Frustrating spins 1/2 on a tetrahedron

All 4 sites have spin s = 1/2. H = Σ J Sᵢ·Sⱼ over 6 bonds:
J = 2 on 1–2
J = 1 on 2–3, 2–4
J = x on 1–3, 1–4, 3–4
As x rises from 0, bound the first point x* at which the ground state's total spin changes.

Bounds are rounded outwards (lower ones down, upper ones up), and the intercepts and slopes of the states' lines are rounded up. Percentages come from the printed bounds.

Write H = A + xB. For x ≤ 0, Lieb–Mattis applies to the sublattices {1,3,4} and {2}, of spins 3×1/2 = 3/2 and 1/2, so S = 1. Let E be the lowest energy with S = 1, and F that of the other 2 sectors. Certified diagonalization (<0.1 s) gives, at x = 0:
S | multiplets | energy ≥ | slope ⟨B⟩ ≤
0 | 2 | −1.501 | −0.749
1 | 3 | −1.781 | 0.667
2 | 1 | 0.999 | 0.751

Split B into solvable pieces, with S(…) summing spins:
  0.5 S(1,3,4)² ≥ 0.5×(1/2)×(3/2) = 0.375
Subtract the squares' s(s+1) terms, 1.5×0.75 = 1.125. So B ≥ 0.375 − 1.125 = −0.75. By Weyl, F ≥ −1.501 − 0.75x while E's state at x = 0 gives E ≤ −1.78 + 0.667x, so x* ≥ 0.279/1.417 ≥ 0.196.

E and F are concave, so they lie above their chords and below their states' lines ⟨A⟩ + x⟨B⟩. The spin holds while one of E's lines is under F's chords, and has changed once one of F's lines is under E's chords. A coarse scan first finds the spin changed at x = 0.5, so start there.
x = 0.5: E ≥ −1.469 with line −1.75 + 0.566x, and F ≥ −1.876 (S = 0) with line −1.499 − 0.749x.
  −1.78 + 0.667x minus F's chord is −0.279 at 0 and 0.4295 at 0.5, so x* ≥ 0.5×0.279/0.7085 ≥ 0.1968.
  S = 0's line from x = 0, −1.499 − 0.749x, minus E's chord is 0.282 at 0 and −0.4045 at 0.5, so x* ≤ 0.5×0.282/0.6865 ≤ 0.2054.
x = 0.2: E ≥ −1.6501 with line −1.7777 + 0.6389x, and F ≥ −1.6501 (S = 0) with line −1.4999 − 0.7499x.
  −1.7777 + 0.6389x minus F's chord is −0.2767 at 0 and 0.00018 at 0.2, so x* ≥ 0.2×0.2767/0.27688 ≥ 0.1998.
  −1.4999 − 0.7499x minus E's chord is 0.00022 at 0.2 and −0.40585 at 0.5, so x* ≤ 0.2 + 0.3×0.00022/0.40607 ≤ 0.2002.

So 0.1998 ≤ x* ≤ 0.2002. The width is 0.20% of the lower end, and Weyl's bound reached 98.1% of that end. To first order in x, S = 0 would cross at (−1.501 + 1.781)/(0.667 + 0.749) ≈ 0.198. Classical spins start to cant near 0.333. Further diagonalization finds a ground state with S = 0 at x = 0.201, 0.5, 1, 1.5, 2, 3, 5 and 10.